How much frustration a ferromagnet on a four-coordinated trigonal net survives, J = (J₁, −1, −1)

Spins 1/2 sit on an infinite four-coordinated trigonal net. Its 3D cell has twelve sites (A1 to A12), and A4(1,−1,−1) is A4 shifted by (1,−1,−1) cells. Each cell's 24 bonds form three symmetry classes:
class 1, J₁ > 0: A1–A2, A3–A4(1,−1,−1), A5–A6, A7–A8(−1,1,−1), A9–A11, A10–A12(0,−1,1) (making dimers)
class 2, J₂ = −1: A1–A12, A2–A10(−1,0,0), A3–A5, A4–A6, A7–A11, A8–A9 (making dimers)
class 3, J₃ = −1: A1–A3, A1–A3(0,1,0), A2–A4, A2–A4(0,−1,0), A5–A8, A5–A8(0,0,−1), A6–A7, A6–A7(0,0,1), A9–A10, A9–A10(−1,0,0), A11–A12, A11–A12(−1,0,0) (making chains)
H = Σ J Sᵢ·Sⱼ counts each bond once, with ħ = 1. Bound J₁*, the largest J₁ at which the fully polarized state is a ground state.

Bounds are rounded outwards (lower ones down, upper ones up), and a tiny safety margin can shift even round values. Gaps and percentages come from the printed bounds.

Let p₁, p₂, p₃ average the singlet projector Π = 1/4 − S·S by class. A cell's energy exceeds the polarized state's by −6J₁p₁ + 6p₂ + 12p₃. Three spins obey aΠ₁₂ + bΠ₂₃ ≥ Π₁₃/(1/a + 1/b) for a, b > 0, like conductances in series. The path A1–A12–A11–A7–A6–A4–A2 spans a class-1 bond. Sharing each ferromagnetic coupling among that path's symmetry copies gives 1/3 to each of its three class-2 bonds and 2/3 to each of its three class-3 bonds. So J₁* ≥ 1/(3 × 3 + 3 × 3/2) = 2/27.

To test magnons of long wavelength, tilt the spins by small angles proportional to u = 0, 6, 2, 4, 6, 0, −1, 7, 9, 10, −3, −2 on A1, A2, A3, A4, A5, A6, A7, A8, A9, A10, A11, A12, growing by 2, −1 and −1 per cell along the axes. A bond's Π is then proportional to (Δu)², and by class Σ(Δu)² is 4 × 6² + 2 × 12² = 432, 4 × 2² + 2 × 4² = 48 and 8 × 1² + 4 × 2² = 24. So J₁* ≤ (48 + 24)/432 = 1/6 < 0.167.

Each of these optimized states lies below the polarized one for J₁ over its entry, by interval arithmetic.
state | J₁* ≤
twelve unentangled spins, repeated by (1,0,0) (0,1,0) (0,0,1), with p₁ = 0.50 | 0.178
one 12-site cluster, repeated by (1,0,0) (0,1,0) (0,0,1), with p₁ = 0.52 | 0.170
one 12-site cluster joined by three 4-site gates, repeated by (1,0,0) (0,1,0) (0,0,1), with p₁ = 0.54 | 0.167
A search for compact bound states of two, three or four magnons found none that beats one magnon.

Spread the coefficients of −6J₁p₁ + 6p₂ + 12p₃ over a cluster to make an operator W, perhaps with added terms whose weights cancel over equivalent places. If W ≥ 0, then summing its symmetry copies shows that no state lies below the polarized one, so J₁* ≥ J₁. Here are five of 33 clusters tried with tuned weights, each the best trade-off of bound and simplicity in its size range, except IV, picked as a weaker contrast:
I, a 7-site ring: A1, A2, A4, A6, A7, A11, A12
II, a 7-site ring with three of its 14 neighbours: A1, A2, A4, A6, A7, A11, A12, A5, A3, A3(0,1,0)
III, a hexagon with four of its twelve neighbours and two further sites: A1, A2, A4, A6, A5, A3, A7, A8, A12, A10(−1,0,0), A9, A11
IV, a 7-site ring with six of its 14 neighbours: A1, A2, A4, A6, A7, A11, A12, A9, A10(−1,0,0), A5, A3, A7(0,0,1), A2(0,1,0)
V, a hexagon with six of its twelve neighbours and two further sites: A1, A2, A4, A6, A5, A3, A7, A8, A12, A10(−1,0,0), A9, A11, A7(0,0,1), A8(0,0,−1)
The table has the best J₁ at which a search by Newton's method certified each, to 0.001, with the number of free weights in brackets.
cluster | sites | equal weights | tuned weights | added pair terms | added four-site terms | gap relative to 0.167 | seconds
I | 7 | 0.074 | 0.074 (4) | 0.074 (10) | 0.074 (25) | 56% | 0.2
II | 10 | 0.061 | 0.074 (8) | 0.123 (26) | not run | 26% | 2
III | 12 | 0.124 | none free | none free | not run | 26% | 0.4
IV | 13 | 0.055 | 0.074 (12) | 0.132 (49) | not run | 21% | 56
V | 14 | 0.116 | 0.127 (7) | 0.130 (26) | not run | 22% | 39

At J₁ = 0.12, number the sites of III from 1 to 12 and share out these weights evenly:
Π, class 1, total −0.72: −0.72 over 1–2, 4–5, 11–12
Π, class 2, total 6: 6 over 1–9, 2–10, 3–4, 5–6, 7–12, 8–11
Π, class 3, total 12: 12 over 1–6, 2–3, 4–7, 5–8, 9–12, 10–11
Interval Cholesky factorization proves W ≥ 0.017 outside the polarized multiplet, where it vanishes, so J₁* ≥ 0.12. The table's 0.124 comes from a separate certificate at that J₁, with equal weights.

The best lower bound is the table's entry for IV with added pair terms, whose certificate isn't printed. So 0.132 ≤ J₁* ≤ 0.167. Cluster IV closes 62% of the distance from 2/27 to 0.167. No state tried beats the single magnon's 0.167, but the bounds leave room for one.